A wire network of nine cells at flux 3/10 per square

· · 1 · · · ·
· · 2 · · · ·
· · 2 2 3 · ·
· 4 4 2 5 6 6
7 4 8 9 · · ·

Equal digits mark the unit squares of one cell, and thin wires follow the cells' outlines. With f = 3/10 flux quanta per square, bound the lowest eigenvalue λ of (−i d/ds − a)², where a is the vector potential along a wire and junctions are Kirchhoff. In a superconductor, λ sets the Little–Parks shift of Tc.

Bounds are rounded outwards (lower ones down, upper ones up). Percentages come from the printed bounds.

From the picture's lower left corner, the junctions are at A(2, 4), B(3, 4), C(4, 3), D(2, 2), E(4, 2), F(5, 2), G(1, 1), H(3, 1), I(4, 1), J(5, 1), K(1, 0), L(2, 0), M(3, 0). A ring of length P whose flux is δ from an integer costs at least (2πδ/P)². Share out each wire's kinetic energy among rings:

cells enclosed | wires | P | flux | level | share | share×level ≥
1 | AB AB′ | 4 | 3/10 | 9π²/400 | 1/5 | 0.0444
3 | CE CF EF | 4 | 3/10 | 9π²/400 | 1/5 | 0.0444
5 | EF EI FJ IJ | 4 | 3/10 | 9π²/400 | 1/5 | 0.0444
6 | FJ FJ′ | 6 | 3/5 | 4π²/225 | 3/10 | 0.0526
7 | GK GK′ | 4 | 3/10 | 9π²/400 | 1/5 | 0.0444
1, 2 | AB′ AD BC CE DH EI HI | 12 | 3/2 | π²/144 | 1/10 | 0.0068
2, 3 | AB AD BC CF DH EF EI HI | 12 | 3/2 | π²/144 | 1/10 | 0.0068
2, 5 | AB AD BC CE DH EF FJ HI IJ | 12 | 3/2 | π²/144 | 1/5 | 0.0137
2, 9 | AB AD BC CE DH EI HM IM | 12 | 3/2 | π²/144 | 1/5 | 0.0137
8, 9 | HI HL IM LM | 6 | 3/5 | 4π²/225 | 3/10 | 0.0526
2, 4, 8 | AB AD BC CE DG EI GK HI HM KL LM | 14 | 12/5 | 4π²/1225 | 3/10 | 0.0096
4, 7, 8 | DG DH GK′ HM KL LM | 10 | 3/2 | π²/100 | 2/5 | 0.0394
1, 2, 3, 4, 5, 7, 9 | AB′ AD BC CF DG FJ GK′ HL HM IJ IM KL | 22 | 18/5 | 4π²/3025 | 1/10 | 0.0013

No wire's shares may exceed 1 in all, and each wire collects share×level from every ring through it. The phase θ is for later.

wire | cells beside it | ℓ | θ = 2πf∫x dy | share used | cost per probability
AB | 1, 2 | 1 | 0 | 1 | 0.0444 + 0.0068 + 0.0137 + 0.0137 + 0.0096 = 0.0882
AB′ | 1 | 3 | −3π/5 | 2/5 | 0.0444 + 0.0068 + 0.0013 = 0.0525
AD | 2 | 2 | −12π/5 | 1 | 0.0068 + 0.0068 + 0.0137 + 0.0137 + 0.0096 + 0.0013 = 0.0519
BC | 2 | 2 | −9π/5 | 1 | 0.0068 + 0.0068 + 0.0137 + 0.0137 + 0.0096 + 0.0013 = 0.0519
CE | 2, 3 | 1 | −12π/5 | 1 | 0.0444 + 0.0068 + 0.0137 + 0.0137 + 0.0096 = 0.0882
CF | 3 | 2 | −3π | 2/5 | 0.0444 + 0.0068 + 0.0013 = 0.0525
DG | 4 | 2 | −3π/5 | 4/5 | 0.0096 + 0.0394 + 0.0013 = 0.0503
DH | 2, 4 | 2 | −9π/5 | 1 | 0.0068 + 0.0068 + 0.0137 + 0.0137 + 0.0394 = 0.0804
EF | 3, 5 | 1 | 0 | 7/10 | 0.0444 + 0.0444 + 0.0068 + 0.0137 = 0.1093
EI | 2, 5 | 1 | −12π/5 | 9/10 | 0.0444 + 0.0068 + 0.0068 + 0.0137 + 0.0096 = 0.0813
FJ | 5, 6 | 1 | −3π | 4/5 | 0.0444 + 0.0526 + 0.0137 + 0.0013 = 0.1120
FJ′ | 6 | 5 | −21π/5 | 3/10 | 0.0526
GK | 4, 7 | 1 | −3π/5 | 1/2 | 0.0444 + 0.0096 = 0.0540
GK′ | 7 | 3 | 0 | 7/10 | 0.0444 + 0.0394 + 0.0013 = 0.0851
HI | 2, 9 | 1 | 0 | 1 | 0.0068 + 0.0068 + 0.0137 + 0.0526 + 0.0096 = 0.0895
HL | 4, 8 | 2 | −6π/5 | 2/5 | 0.0526 + 0.0013 = 0.0539
HM | 8, 9 | 1 | −9π/5 | 1 | 0.0137 + 0.0096 + 0.0394 + 0.0013 = 0.0640
IJ | 5 | 1 | 0 | 1/2 | 0.0444 + 0.0137 + 0.0013 = 0.0594
IM | 9 | 2 | −12π/5 | 3/5 | 0.0137 + 0.0526 + 0.0013 = 0.0676
KL | 4 | 1 | 0 | 4/5 | 0.0096 + 0.0394 + 0.0013 = 0.0503
LM | 8 | 1 | 0 | 1 | 0.0526 + 0.0096 + 0.0394 = 0.1016

The cheapest wire bounds the whole, so λ ≥ 0.0503, set by DG and KL. From above, London's trial state has constant modulus. If its phase winds (0, 2, 0, 1, 0, 1, 0, 0, 0) times around the cells, its loop currents 2πj obey Kirchhoff's equations, with lengths as resistances and winding − flux as the source:

4j₁ − j₂ = −3/10
−j₁ + 10j₂ − j₃ − 2j₄ − j₅ − j₉ = 2 − 6/5
−j₂ + 4j₃ − j₅ = −3/10
−2j₂ + 8j₄ − j₇ − 2j₈ = 1 − 9/10
−j₂ − j₃ + 4j₅ − j₆ = −3/10
−j₅ + 6j₆ = 1 − 3/5
−j₄ + 4j₇ = −3/10
−2j₄ + 4j₈ − j₉ = −3/10
−j₂ − j₈ + 4j₉ = −3/10

Thus j ≈ (−0.0631, 0.0476, −0.0805, −0.0110, −0.0694, 0.0551, −0.0777, −0.1027, −0.0888), and Σj×(right side) ≈ 0.2037. Times 4π², over the total length 36, this gives λ ≤ 0.2234. The windings (0, 1, 0, 1, 0, 1, 0, 0, 0) give the next-lowest value, 0.2541.

Solving on each wire gives an exact count. The levels below k² number Σ⌊kℓ/π⌋ plus the negative pivots of the Hermitian matrix with diagonal Σ cot kℓ and off-diagonals −Σexp(iθ)/sin kℓ.

Here every kℓ is below π, so only the pivots count.

k | pivots, A to M | count
0.4084 | 3.61, 2.00, 3.25, 1.75, 4.84, 3.22, 2.48, 4.85, 4.86, 2.10, 2.32, 1.40, 0.0011 | 0
0.4085 | 3.61, 2.00, 3.25, 1.75, 4.84, 3.22, 2.48, 4.85, 4.86, 2.10, 2.32, 1.39, −0.022 | 1

The count gives 0.166790 ≤ λ ≤ 0.166873. The rings reach 30% of that upper bound, and London's exceeds it by 34%.

The three methods at this and other fields:

flux f | rings' bound, best shares | λ | London's bound | windings
1/16 | 0.0233 | 0.0420 to 0.0421 | 0.0450 | (0, 0, 0, 0, 0, 0, 0, 0, 0)
1/8 | 0.0385 | 0.0795 to 0.0796 | 0.0910 | (0, 1, 0, 0, 0, 0, 0, 0, 0)
3/16 | 0.0441 | 0.0967 to 0.0968 | 0.120 | (0, 1, 0, 1, 0, 0, 0, 0, 0)
1/4 | 0.0507 | 0.125 to 0.126 | 0.170 | (0, 1, 0, 1, 0, 1, 0, 0, 0)
3/10 | 0.0526 | 0.166790 to 0.166873 | 0.224 | (0, 2, 0, 1, 0, 1, 0, 0, 0)
3/8 | 0.0715 | 0.198 to 0.199 | 0.307 | (0, 2, 0, 1, 0, 1, 0, 1, 0)
1/2 | 0.0623 | 0.171 to 0.172 | 0.364 | (0, 2, 1, 2, 0, 1, 0, 0, 1)